13 repelling beads joined by 26 springs

Classical beads a to m move in three dimensions. Each of the springs ab, ae, ah, aj, bc, bj, bm, cd, cl, cm, de, dh, dl, ef, ek, fg, fk, fm, gh, gi, gm, hi, ij, il, jk, kl has the energy r²/2, and each of the 78 pairs of beads adds 1/r², r being their distance. Springs can cross. Enclose the lowest energy E₀.

Bounds are rounded outwards (lower ones down, upper ones up), the best c down, and energies in other dimensions up. Unless stated otherwise, gaps come from the printed bounds.

For any w > 0, 1/r² ≥ m(w) − wr²/2 with m = √(2w), and equality at w = 2/r⁴. Giving each pair a weight w leaves Σ m(w) plus a quadratic form in the positions, with the matrix Ω = L − L(w), where L is the springs' graph Laplacian and L(w) that of the weights. So Ω ⪰ 0 proves E₀ ≥ Σ m(w).

Equal weights. The degrees are 4, 4, 4, 4, 4, 4, 4, 4, 4, 4, 4, 4, 4, and det(λ − L) = λ(λ − 3)(λ − 5)²(λ − 7)(λ² − 8λ + 13)⁴. Its lowest nonzero root, 2.2679, must cover the eigenvalue 13w of L(w), so w = 0.1744 (rounded down) and E₀ ≥ 46.06.

Paths. There are 26, 48, 4 pairs at graph distances D = 1, 2, 3. Try w = c/D⁴. By Cauchy–Schwarz a pair's r² is at most D times the sum of r² along a shortest path, so it loads each spring there by c/D³, shared equally among such paths. The loads, divided by c, are
ae ah de dh ij il jk kl: 1 + 4/8 + (6/7)/27 = 1.5317
bc fg: 1 + 4/8 + (2/7)/27 = 1.5106
ab bj cd cl ef fk gh gi: 1 + 4/8 + (1/7)/27 = 1.5053
bm cm fm gm: 1 + 4/8 = 1.5
aj dl ek hi: 1 + 2/8 + (6/7)/27 = 1.2817
Loads up to 1 keep Ω ⪰ 0, so c ≈ 0.653. The unrounded c gives m ≈ 1.14267, 0.28567, 0.12696 and E₀ ≥ 43.92. Testing Ω directly allows c = 0.7717, for 47.76.

Free weights. E is convex in the Gram matrix of the beads, so its minimum in 12 dimensions is easy to find, and its unrounded distances give the best w, here rounded down.
pairs | D | r | w | m | r in 3D
ab bj cd cl ef fk gh gi | 1 | 1.393 | 0.53 | 1.0296 | 1.19–1.81
ae ah de dh ij il jk kl | 1 | 1.456 | 0.445 | 0.9434 | 1.48–1.56
aj dl ek hi | 1 | 1.306 | 0.686 | 1.1713 | 1.11–1.20
bc fg | 1 | 1.391 | 0.534 | 1.0334 | 1.86–2.05
bm cm fm gm | 1 | 1.385 | 0.543 | 1.0421 | 1.26–1.33
ac bd bl cj eg fh fi gk | 2 | 2.129 | 0.0973 | 0.4411 | 1.47–2.77
ad eh ik jl | 2 | 1.862 | 0.166 | 0.5762 | 1.85–2.40
af ag be bh bi bk ce ch ci ck df dg fj fl gj gl | 2 | 2.097 | 0.103 | 0.4539 | 1.43–2.30
ai ak di dk ej el hj hl | 2 | 1.956 | 0.136 | 0.5215 | 1.29–2.37
am dm em hm im jm km lm | 2 | 2.138 | 0.0957 | 0.4375 | 1.83–2.80
bf bg cf cg | 2 | 2.112 | 0.1 | 0.4472 | 1.38–1.39
al dj ei hk | 3 | 2.275 | 0.0747 | 0.3865 | 1.29–2.88
Ω has the diagonal 0.982, 1.056, 1.056, 0.982, 0.982, 1.056, 1.056, 0.982, 0.982, 0.982, 0.982, 0.982, 1.062, and exact elimination finds only the positive pivots 0.982, 0.832, 0.835, 0.728, 0.420, 0.708, 0.627, 0.01, 0.02, 0.009, 0.009, 0.004. So E₀ ≥ 50.80. Weights of 14 digits (0.01 s) give 50.85, and with the best of 150 descents in 3D,
50.85 ≤ E₀ ≤ 55.05.

Relative to the upper bound, the gap is 16% with equal weights, 20% with paths, 13% with the best c and 7.6% with free weights. The relaxed optimum spans 5 dimensions (numerically), with Σx² = 4.76, 4.43, 4.43, 4.27, 3.41 along its principal axes. The trial has Σx² = 8.23, 7.64, 7.23. Of the gap, from unrounded values, 4.0% is the quadratic form Ω, and the tangents lose 96.0%, led by the rows of bf (16.2%), ai (16.1%) and af (12.1%). The best energies found in 1D (120.50) and in 2D (63.42) obey the same bound.